From DQ towards DQG, one inequality at a time: SbN at 3.6 Å, (10e, 8o)

The bond is stretched from 1.82 to 3.6 Å. H is the Coulomb Hamiltonian of 10 electrons in the 8 natural orbitals of a ¹A₁ CASSCF/def2-SVP (core potential on Sb) solution, with 10 inner orbitals (5 a₁, 1 a₂, 2 b₁, 2 b₂) kept full. This finite model is defined by its integrals in double precision, and its lower bounds say nothing about the continuum.

Orbitals (C2v labels; main atomic weights):
1 (a₁): mainly s (σ); N 2s 53%, Sb 5s 46%
2 (a₁): mainly s (σ); Sb 5s 52%, N 2s 47%
3 (a₁): σ; N 2p 51%, Sb 5p 49%
4 (b₁), 5 (b₂): π; N 2p 50%, Sb 5p 50%
6 (b₁), 7 (b₂): π*; Sb 5p 50%, N 2p 50%
8 (a₁): σ*; Sb 5p 51%, N 2p 49%

The determinant Φ with occupations |22222000⟩ lies at −293.0354 hartree. E is H's lowest singlet eigenvalue, in millihartree (mEh) from there, and −E will be called the correlation energy. Starting from the DQ lower bound, how much does each short violated inequality of type G buy?

Energy bounds are rounded outwards (lower ones down, upper ones up). The gaps and percentages that follow come from the printed numbers.

⟨H⟩ is linear in the one- and two-electron density matrices (the moments), so its minimum under conditions that every state obeys is a lower bound, here certified in interval arithmetic. The minimizing moments are called the optimum. With annihilators a, occupations n = a†a and their total N, ⟨B†B⟩ ≥ 0 for any linear combination B of monomials aa (D), a†a† (Q) or a†a (G). The moments are spin-invariant, and obey the sum rules ⟨X(N − 10)⟩ = ⟨XS_z⟩ = 0 for X = 1 or a†a.

Full CI (328 ¹A₁ functions) gives a state Ψ with the leading weights |22211110⟩ 0.111, |22222000⟩ 0.097, |22202200⟩ 0.083, |22220020⟩ 0.083, |22112101⟩ 0.081, |22121011⟩ 0.081 and occupations 2.000, 1.999, 1.201, 1.043, 1.043, 0.957, 0.957, 0.799. With such a weight, Φ may lie well above the Hartree–Fock determinant, which would make relative gaps look smaller. Ψ proves E ≤ −570.42 and is numerically exact, so a lower bound's gap to that is its own slack. DQ gives E ≥ −2357.2, a gap of 313% of the correlation energy, and DQG gives E ≥ −572.46 (0.36%, in 0.4 s). Each step below finds a few monomials that expose a violation in the last optimum, imposes the condition on all their combinations (a small block of its matrix), and minimizes again. Progress is given as a share of the way from DQ to DQG. Moments are uncertified, and those of the DQ optimum include the occupations 1.988, 1.982, 1.013, 1.000, 1.000, 1.000, 1.000, 1.017.

Step 1. The optimum violates G on orbitals 4, 5 [π] and 6, 7 [π*]. Take B₁ = a†₆↓a₇↓ and B₂ = a†₄↑a₅↑.
rounded mean of | Ψ | DQ
B₁†B₁ = (1−n₆↓)n₇↓ = n₇↓ − n₆↓n₇↓ | 0.278 | 0.000
B₂†B₂ = (1−n₄↑)n₅↑ = n₅↑ − n₄↑n₅↑ | 0.278 | 0.000
B₁†B₂ = a†₇↓a₆↓a†₄↑a₅↑ = a†₄↑a†₇↓a₆↓a₅↑ | 0.223 | 0.500
In the last column B₁ has a mean square of about zero, which by Cauchy–Schwarz leaves no room for such a cross term. For B = B₁ − B₂, ⟨B†B⟩ = 0.000 + 0.000 − 2×0.500 = −1.000, against 0.110 in Ψ. Then E ≥ −2356.5, up by 0.7, and 0.04% of the way.

Step 2. The optimum violates G on orbitals 3 [σ], 5 [π], 7 [π*] and 8 [σ*]. Take B₁ = a†₃↑a₅↑ and B₂ = a†₈↓a₇↓.
rounded mean of | Ψ | after step 1
B₁†B₁ = (1−n₃↑)n₅↑ = n₅↑ − n₃↑n₅↑ | 0.233 | 0.000
B₂†B₂ = n₇↓(1−n₈↓) = n₇↓ − n₇↓n₈↓ | 0.312 | 0.000
B₁†B₂ = a†₅↑a₃↑a†₈↓a₇↓ = a†₅↑a†₈↓a₇↓a₃↑ | −0.213 | −0.492
In the last column B₁ has a mean square of about zero, which by Cauchy–Schwarz leaves no room for such a cross term. For B = B₁ + B₂, ⟨B†B⟩ = 0.000 + 0.000 − 2×0.492 = −0.984, against 0.119 in Ψ. Then E ≥ −2356.2, up by 0.3, and 0.1% of the way.

Step 3. The optimum violates G on orbitals 3 [σ], 4 [π], 6 [π*] and 8 [σ*]. Take B₁ = a†₈↓a₆↓ and B₂ = a†₃↑a₄↑.
rounded mean of | Ψ | after step 2
B₁†B₁ = n₆↓(1−n₈↓) = n₆↓ − n₆↓n₈↓ | 0.312 | −0.208
B₂†B₂ = (1−n₃↑)n₄↑ = n₄↑ − n₃↑n₄↑ | 0.233 | −0.209
B₁†B₂ = a†₆↓a₈↓a†₃↑a₄↑ = a†₃↑a†₆↓a₈↓a₄↑ | 0.213 | 0.745
The last column's −0.209 for B₂ is already impossible, and the cross term makes it worse. For B = B₁ − B₂, ⟨B†B⟩ = −0.208 − 0.209 − 2×0.745 = −1.907, against 0.119 in Ψ. Then E ≥ −2354.4, up by 1.8, and 0.2% of the way.

Step 4. The optimum violates G on orbitals 3 [σ] and 8 [σ*]. For B = a†₈↑a₃↑, B†B = n₃↑(1−n₈↑) = n₃↑ − n₃↑n₈↑ has the mean 0.498 in Ψ, but −0.474 in that optimum. Then E ≥ −2354.3, up by 0.1, and 0.2% of the way.

Step 5. The optimum violates G on orbitals 4, 5 [π] and 6, 7 [π*]. Take B₁ = a†₇↓a₅↓ and B₂ = a†₆↑a₄↑.
rounded mean of | Ψ | after step 4
B₁†B₁ = n₅↓(1−n₇↓) = n₅↓ − n₅↓n₇↓ | 0.413 | 0.015
B₂†B₂ = n₄↑(1−n₆↑) = n₄↑ − n₄↑n₆↑ | 0.413 | 0.015
B₁†B₂ = a†₅↓a₇↓a†₆↑a₄↑ = −a†₅↓a†₆↑a₇↓a₄↑ | 0.111 | 0.595
In the last column the cross term's size exceeds the Cauchy–Schwarz limit √(0.015×0.015) = 0.015. For B = B₁ − B₂, ⟨B†B⟩ = 0.015 + 0.015 − 2×0.595 = −1.160, against 0.604 in Ψ. Then E ≥ −2354.1, up by 0.2, and 0.2% of the way.

Step 6. The optimum violates G on orbitals 3 [σ], 5 [π], 7 [π*] and 8 [σ*]. Take B₁ = a†₅↓a₇↓ and B₂ = a†₃↑a₈↑.
rounded mean of | Ψ | after step 5
B₁†B₁ = (1−n₅↓)n₇↓ = n₇↓ − n₅↓n₇↓ | 0.370 | 0.178
B₂†B₂ = (1−n₃↑)n₈↑ = n₈↑ − n₃↑n₈↑ | 0.297 | −0.010
B₁†B₂ = a†₇↓a₅↓a†₃↑a₈↑ = −a†₃↑a†₇↓a₈↑a₅↓ | −0.105 | −0.495
The last column's −0.010 for B₂ is already impossible, and the cross term makes it worse. For B = B₁ + B₂, ⟨B†B⟩ = 0.178 − 0.010 − 2×0.495 = −0.822, against 0.457 in Ψ. Then E ≥ −2354.0, up by 0.1, and 0.2% of the way.

Step 7. The optimum violates G on orbitals 3 [σ], 4 [π], 6 [π*] and 8 [σ*]. Take B₁ = a†₄↓a₆↓ and B₂ = a†₃↑a₈↑.
rounded mean of | Ψ | after step 6
B₁†B₁ = (1−n₄↓)n₆↓ = n₆↓ − n₄↓n₆↓ | 0.370 | 0.390
B₂†B₂ = (1−n₃↑)n₈↑ = n₈↑ − n₃↑n₈↑ | 0.297 | 0.289
B₁†B₂ = a†₆↓a₄↓a†₃↑a₈↑ = −a†₃↑a†₆↓a₈↑a₄↓ | 0.105 | 0.683
In the last column the cross term's size exceeds the Cauchy–Schwarz limit √(0.390×0.289) = 0.336. For B = B₁ − B₂, ⟨B†B⟩ = 0.390 + 0.289 − 2×0.683 = −0.687, against 0.457 in Ψ. Then E ≥ −2354.0, with no visible gain.

Step 8. The optimum violates G on orbitals 4, 5 [π] and 6, 7 [π*]. Take B₁ = a†₄↑a₅↓ and B₂ = a†₆↑a₇↓.
rounded mean of | Ψ | after step 7
B₁†B₁ = (1−n₄↑)n₅↓ = n₅↓ − n₄↑n₅↓ | 0.220 | 0.301
B₂†B₂ = (1−n₆↑)n₇↓ = n₇↓ − n₆↑n₇↓ | 0.220 | 0.300
B₁†B₂ = a†₅↓a₄↑a†₆↑a₇↓ = a†₅↓a†₆↑a₇↓a₄↑ | −0.111 | −0.501
In the last column the cross term's size exceeds the Cauchy–Schwarz limit √(0.301×0.300) = 0.300. For B = B₁ + B₂, ⟨B†B⟩ = 0.301 + 0.300 − 2×0.501 = −0.401, against 0.218 in Ψ. Then E ≥ −2353.9, up by 0.1, and 0.2% of the way.

Step 9. The optimum violates G on orbitals 3 [σ], 4 [π], 6 [π*] and 8 [σ*]. Take B₁ = a†₈↑a₆↓ and B₂ = a†₃↑a₄↓.
rounded mean of | Ψ | after step 8
B₁†B₁ = n₆↓(1−n₈↑) = n₆↓ − n₆↓n₈↑ | 0.260 | 0.319
B₂†B₂ = (1−n₃↑)n₄↓ = n₄↓ − n₃↑n₄↓ | 0.181 | 0.307
B₁†B₂ = a†₆↓a₈↑a†₃↑a₄↓ = a†₃↑a†₆↓a₈↑a₄↓ | −0.105 | −0.489
In the last column the cross term's size exceeds the Cauchy–Schwarz limit √(0.319×0.307) = 0.313. For B = B₁ + B₂, ⟨B†B⟩ = 0.319 + 0.307 − 2×0.489 = −0.352, against 0.231 in Ψ. Then E ≥ −2353.8, up by 0.1, and 0.2% of the way.

Step 10. The optimum violates G on orbitals 3 [σ], 5 [π], 7 [π*] and 8 [σ*]. Take B₁ = a†₇↑a₅↑, B₂ = a†₅↓a₇↓ and B₃ = a†₃↑a₈↑.
rounded mean of | Ψ | after step 9
B₁†B₁ = n₅↑(1−n₇↑) = n₅↑ − n₅↑n₇↑ | 0.413 | 0.477
B₂†B₂ = (1−n₅↓)n₇↓ = n₇↓ − n₅↓n₇↓ | 0.370 | 0.472
B₃†B₃ = (1−n₃↑)n₈↑ = n₈↑ − n₃↑n₈↑ | 0.297 | 0.352
B₁†B₂ = a†₅↑a₇↑a†₅↓a₇↓ = a†₅↑a†₅↓a₇↓a₇↑ | −0.337 | −0.355
B₁†B₃ = a†₅↑a₇↑a†₃↑a₈↑ = −a†₃↑a†₅↑a₈↑a₇↑ | 0.106 | −0.301
B₂†B₃ = a†₇↓a₅↓a†₃↑a₈↑ = −a†₃↑a†₇↓a₈↑a₅↓ | −0.105 | −0.408
For B = B₁ + B₂ + B₃, the last column gives ⟨B†B⟩ = 0.477 + 0.472 + 0.352 − 2×0.355 − 2×0.301 − 2×0.408 = −0.827, against 0.408 in Ψ. Then E ≥ −2353.2, up by 0.6, and 0.2% of the way.

Some later steps, taken in the same way:
step | type | the block's lowest eigenvalue | E ≥ | of the way | gap over −E
15 | G | −0.31 | −2291.3 | 3.7% | 302%
20 | G | −0.24 | −2234.7 | 6.9% | 292%
30 | G | −0.095 | −2162.5 | 11% | 279%
40 | G | −0.10 | −2147.2 | 12% | 276%

At step 10, withdrawing the block of step 1, 2, 3, 4, 5, 6, 7, 8, 9 or 10 would cost 0.3, 0.1, 0.5, under 0.1, under 0.1, under 0.1, under 0.1, 0.4, under 0.1 or 0.6 mEh. After step 40, the whole matrix still has an eigenvalue of −1.8 in G.